Barta's bound for the XY model on a pentagonal cupola

For 15 spins 1/2, H = Σ (−SᵢˣSⱼˣ − SᵢʸSⱼʸ) over 25 bonds: the path 1–2–…–10, the path 11–12–…–15, 1–10, 1–11, 2–11, 3–12, 4–12, 5–13, 6–13, 7–14, 8–14, 9–15, 10–15, 11–15. Bound the lowest energy E with total Sᶻ = 1/2, and the step from E to the lowest energy with Sᶻ = 3/2.

Bounds are rounded outwards (lower ones down, upper ones up) unless marked “about”, and the stars' minima are rounded down. Errors and the step's range come from the printed bounds.

Every exchange element is −1/2, though the graph has odd loops, so E ≥ min Hψ/ψ for any ψ > 0 on the 6435 configurations with 7 spins down. If a counts antiparallel bonds, ψ = 1 has Hψ/ψ = −0.5a. As a is at most 19 and averages 25×2×7×8/(15×14) = 40/3, −9.5 ≤ E ≤ −6.666.

Take ψ = tᵃ with t = 1.12. Exchanging an antiparallel bond's spins adds −½t^(the change in a) to the diagonal energy. The worst configuration at each a:
a | configurations | down spins of the worst | Hψ/ψ
19 | 50 | {1,3,5,7,9,11,13} | −½(4 + 2t⁻¹ + 8t⁻² + 3t⁻³ + 2t⁻⁴) ≥ −7.785
18 | 140 | {1,4,6,9,11,12,14} | −½(2t + 6 + 4t⁻² + 4t⁻³ + 2t⁻⁴) ≥ −7.774
17 | 370 | {2,5,7,8,10,11,12} | −½(t² + 2t + 4 + 5t⁻¹ + 4t⁻² + t⁻⁴) ≥ −7.892
16 | 590 | {1,5,7,9,11,12,13} | −½(t³ + 2t² + 2t + 3 + 3t⁻¹ + 4t⁻² + t⁻⁴) ≥ −7.829
15 | 850 | {1,4,6,7,9,11,12} | −½(t³ + 2t² + 3t + 6 + t⁻¹ + 2t⁻²) ≥ −7.881
14 | 1075 | {1,6,8,9,11,12,13} | −½(2t³ + 2t² + 4t + 6) ≥ −7.900
13 | 1090 | {1,4,6,7,8,11,12} | −½(t⁴ + t³ + 3t² + 4t + 4) ≥ −7.611
12 | 920 | {1,4,7,8,11,12,14} | −½(2t⁴ + 6t² + 2t + 2) ≥ −7.457
11 | 650 | {1,2,8,11,12,13,14} | −½(2t⁴ + 3t³ + 3t² + 2t + 1) ≥ −7.183
10 | 370 | {1,2,5,6,7,8,11} | −½(4t⁴ + 2t³ + 2t² + 2t) ≥ −6.927
9 | 190 | {1,2,5,6,7,11,13} | −½(4t⁴ + 4t² + t) ≥ −6.216
8 | 85 | {1,2,5,6,11,12,13} | −½(2t⁶ + 2t⁴ + 2t² + 2t) ≥ −5.922
7 | 30 | {1,2,3,4,7,11,12} | −½(2t⁶ + 2t⁴ + t + 2) ≥ −5.108
6 | 15 | {1,2,3,4,11,12,13} | −½(t⁶ + t⁴ + 2t² + t + t⁻¹) ≥ −4.035
5 | 10 | {1…5,11,12} | −½(t⁶ + 2t⁴ + t² + t) ≥ −3.748
So E ≥ −7.900. Raising t worsens the row a = 14, and lowering it a = 17. Numerically, those values of a hold 17% and 15% of the true state's weight.

For comparison, a star of d bonds with Sᶻ = m has its lowest level at −Δ/4 − ½√((d+1)²/4 + (Δ² − 1)m²) if |m| ≤ (d − 1)/2, where Δ = 0 is the zz coupling. Its polarized states, at Δd/4, lie higher. H is half the sum of the stars of 3 and 4 bonds around every site, with the minima −4/4 and −½√(2.5² − 1×0.5²), so E ≥ ½(−10×1 − 5×1.225) = −8.0625.

The eigenvector certifies −7.23096 ≤ E ≤ −7.23095. Barta's and Rayleigh's bounds, each optimized, with parameters counted after symmetry and errors relative to that upper end:
  tᵃ (1 parameter): −7.895 (9.2%) and −7.125 (1.5%)
  a factor per bond and site (5 parameters): −7.740 (7.0%) and −7.156 (1.0%)
  + pairs at distance 2 (9 parameters): −7.497 (3.7%) and −7.219 (0.17%)
  + all pairs (13 parameters, 0.1 s): −7.366 (1.9%) and −7.2289 (0.028%)
Rayleigh's best t is about 1.185, and at its unrounded value Barta's bound is about −8.4.

With 6 spins down, such functions give [−7.1, −6.9579]. So by them alone the step lies between −7.1 + 7.2289 = 0.1289 and −6.9579 + 7.366 = 0.4081. That sector's eigenvector certifies [−6.96120, −6.96119], and the two eigenvectors narrow the difference to [0.26975, 0.26977].